Is there a bond in the 13qσ state of NH⁷⁺?

An electron in ℝ³ has H = −½Δ − 7/r_A − 1/r_B in atomic units, with A and B fixed R apart. In ξ = (r_A+r_B)/R and η = (r_B−r_A)/R, the level that becomes 13q in the united atom, 13qσ, has axial angular momentum m = 0, no node in ξ and 12 nodes in η. With its energy E(R), does W = E + 7/R have a well, or dip under its limit at infinite R?

Bounds are rounded outwards (lower ones down, upper ones up), with the well's depth rounded down and distances after "good to" up. The percentage comes from the printed numbers.

The levels 1sσ, 2pσ, … differ only in η nodes and never cross. At large R the first 12 go to A's n = 1 to 11 and B's n = 1, so 13qσ ends at −49/288 on A, with n = 12 and parabolic numbers n₁ = 0, n₂ = 11. There W ≈ −0.1701 + 6/R − 198/(7R²) − 856.7/R³ (uncertified), which repels at long range through the charges 1 and 6 of the fragments.

With E = −2p²/R², 2r_Ar_B(H−E) is the sum of X = −∂(ξ²−1)∂ + p²(ξ²−1) − 8Rξ on ξ > 1 and Y = −∂(1−η²)∂ + p²(1−η²) − 6Rη on |η| < 1. X's lowest eigenvalue α and Y's 13th β grow with p and cancel at the level, so 13qσ lies above a trial energy exactly when α + β > 0 there. On Laguerre and Legendre series, X and Y are diagonal plus a sum of squares. Dropping the squares beyond a cut gives exact floors under α and β, and zeroing the coefficients beyond it gives ceilings.
An uncertified scan of the curve suggests three distances, and their energies the trial value W = −0.128, where p² = 3.5R + 0.064R²:
R = 60, p² ≈ 440.40: α ≥ −451 and β ≥ 470, so α + β ≥ 19.
R = 80, p² ≈ 689.60: α ≤ −600.1 and β ≤ 599.9, so α + β ≤ −0.2.
R = 100, p² ≈ 990.00: α ≥ −750.2 and β ≥ 750.7, so α + β ≥ 0.5.
So W is under −0.128 at 80 but above it at 60 and 100, and has a minimum between. Shorter cuts at N Laguerre and L Legendre terms show how many that takes:
N | L | W(60) ≥ | W(80) ≤ | W(100) ≥ | well? | time
2 | 23 | −0.3648 | −0.0798 | −3.8463 | undecided | 30 ms
2 | 26 | −0.1744 | −0.0981 | −1.2559 | undecided | 30 ms
2 | 29 | −0.1357 | −0.1148 | −0.5594 | undecided | 30 ms
2 | 32 | −0.1316 | −0.1268 | −0.3153 | undecided | 40 ms
3 | 35 | −0.1145 | −0.1284 | −0.1938 | undecided | 40 ms
3 | 38 | −0.1145 | −0.1284 | −0.1273 | yes | 40 ms

Closer triples narrow it. W(76) is at least 0.00082 under W(74) and 0.00020 under W(78). W(75.2) is at least 5.5×10⁻⁵ under W(75) and 2.2×10⁻⁵ under W(75.4). W(75.08) is at least 1.6×10⁻⁵ under W(75.06) and 5.6×10⁻⁷ under W(75.1). So a minimum lies within 0.02 of 75.08, where W ≤ −0.12898.

Here are more enclosures along 13qσ. The kinetic energy T, and W's slope, which the virial theorem gives as −(W+T)/R from unrounded values, are uncertified.
R | E | W + 49/288 | T | slope
45 | [−0.2545, −0.2544] | [0.0711, 0.0713] | 0.168 | −0.0015
60 | [−0.2311, −0.2310] | [0.0557, 0.0559] | 0.179 | −0.0011
76 | [−0.2210, −0.2209] | [0.0412, 0.0414] | 0.121 | 0.00011
94 | [−0.2020, −0.2019] | [0.0426, 0.0428] | 0.122 | 5.5×10⁻⁵
130 | [−0.1802, −0.1801] | [0.0437, 0.0439] | 0.124 | 2.0×10⁻⁵

To cover the gaps between these points, note that the product RE falls as R grows, with slope −T. So a floor under E at R keeps W ≥ −0.131 inwards as far as (RE + 7)/(−0.131):
E(130) ≥ −0.1802 gives RW ≥ −16.426, good to 125.4.
E(125.4) ≥ −0.1822 gives RW ≥ −15.84788, good to 121.
E(121) ≥ −0.1844 gives RW ≥ −15.3124, good to 116.9.
E(116.9) ≥ −0.1865 gives RW ≥ −14.80185, good to 113.
E(113) ≥ −0.1887 gives RW ≥ −14.3231, good to 109.4.
E(109.4) ≥ −0.1909 gives RW ≥ −13.88446, good to 106.
E(106) ≥ −0.193 gives RW ≥ −13.458, good to 102.8.
E(102.8) ≥ −0.1952 gives RW ≥ −13.06656, good to 99.8.
E(99.8) ≥ −0.1974 gives RW ≥ −12.70052, good to 97.
E(97) ≥ −0.1995 gives RW ≥ −12.3515, good to 94.3.
In all, 31 steps reach 0, the shortest 1.2 long at R = 76.1. W ≥ −0.1295 takes 55 steps (1.8 s). W ≥ −0.12905 takes 96 steps (2.5 s).

So the least W for R ≤ 130 is in [−0.12905, −0.12898], a gap of 2.6% of the depth 0.00270 that comes next. Leaving the well outwards costs at least 0.00270 hartree, as W(130) ≥ −0.12628. Its bottom is at least 0.041 above −49/288, so this well is only metastable.